A strict-correlation bound on the ground state of five electrons hopping on 5 sites of a body-centred cubic lattice

A finite lattice model has five spin-½ electrons, at most two per site. With coordinates in units of 1/√3, the sites are A (2,1,0), B (1,0,1), C (1,2,1), D (0,1,2), E (2,1,2). The screened pair energy 200 exp(−r/5)/r is rounded to w = 164, 137, 88 at squared distances r² = 1, 4/3, 8/3. A pair on one site has w = 250. A uniform field, adding 33 per unit of the first coordinate, gives the rounded site energies v = A 66, B 33, C 33, D 0, E 66. With n_i counting the particles on site i, the Hamiltonian is Ĥ = T + Σ v_i n_i + W, where W is the total repulsion and T hops with amplitude −t = −15 along the bonds AB, AC, BD, BE, CD, CE. E₀ is its lowest eigenvalue.

Bounds are rounded outwards (lower ones down, upper ones up). Gaps come from the printed numbers.

The pair energies are
    A   B   C   D   E
A 250 164 164  88 137
B     250 137 164 164
C         250 164 164
D             250 137
E                 250

Upper bounds. Without hopping, the best configuration (list of occupied sites) is AADDE, with repulsion 250 + 88 + 88 + 137 + 88 + 88 + 137 + 250 + 137 + 137 = 1400 and site energy 198, so E₀ ≤ 1598. A trial vector from diagonalizing 100 states of least |S_z| gives E₀ ≤ 1573.44, with ⟨n⟩ = A 1.84, B 0.13, C 0.13, D 1.95, E 0.95. Gaps are relative to the 24.56 that hopping gains.

Lower bounds. For any potential u, Ĥ = (T + Σ (v_i + u_i) n_i) + (W − Σ u_i n_i). The first part describes free fermions, and is at least the sum of its lowest filled levels, which are rounded down here. The second is classical, and is at least its minimum over the 51 configurations.
1. Take u = 0. The filled levels sum to −2·13.01 + 2·26.81 + 33.00 = 60.60. The classical minimum is 1400, at AADDE. So E₀ ≥ 1460.60 (gap 459%).
2. Take u = −v, which leaves bare hopping. The filled levels sum to −2·36.75 + 2·0.00 + 0.00 = −73.50. The classical minimum is 1400 + 198 = 1598, at AADDE. So E₀ ≥ 1524.50 (gap 199%).
3. Take the mean field of the trial occupations, Σ_{j≠i} w_ij ⟨n_j⟩ + 125⟨n_i⟩, rounded and shifted: u = (0, 237, 237, 4, 107). The filled levels sum to 2·2.25 + 2·63.85 + 168.84 = 301.04. The classical minimum is 1704 − 1055 = 649, at BBCCE. So E₀ ≥ 950.04 (gap 2538%).
4. Maximize over u, which is Kohn–Sham theory with the strictly correlated functional, and round: u = (0, 74.5, 74.5, 66, 12). The filled levels sum to 2·46.64 + 2·66.00 + 74.69 = 299.97. The classical minimum is 1400 − 144 = 1256, at AADDE (tied with ABCDE). So E₀ ≥ 1555.97 (gap 71%).

Before u is rounded, mixtures of the free ground states and of the classical minima share one density, A 1.73, B 0.27, C 0.27, D 1.73, E 1.00 (uncertified). The determinant of the filled levels is itself a trial state, with energy at most 1597.6. The gap of 17.47 has two sources: the trial vector lies 8.47 above step 4's sum of levels and 9.00 above its classical minimum. Eight of the vector's likeliest configurations are
configuration | repulsion W | Σu | W − Σu above its minimum | probability
AADDE | 1400 | 144 | 0 | 0.757
ABDDE | 1493 | 218.5 | 18.5 | 0.070
ACDDE | 1493 | 218.5 | 18.5 | 0.070
AABDD | 1508 | 206.5 | 45.5 | 0.022
AACDD | 1508 | 206.5 | 45.5 | 0.022
AABDE | 1493 | 152.5 | 84.5 | 0.019
AACDE | 1493 | 152.5 | 84.5 | 0.019
ABCDE | 1483 | 227 | 0 | 0.0066

Changing the hopping, with u optimized anew and each gap relative to that hopping's gain:
t | E₀ ≥, with u = 0 | E₀ ≥, best u | E₀ ≤ | gap
3 | 1496.8 | 1595.76 | 1596.89 | 102%
10 | 1479.1 | 1576.20 | 1586.32 | 87%
15 | 1460.6 | 1555.97 | 1573.44 | 71%
30 | 1395.4 | 1487.36 | 1520.13 | 42%
100 | 1060.2 | 1148.04 | 1201.89 | 14%
300 | 82.9 | 169.28 | 232.85 | 4.7%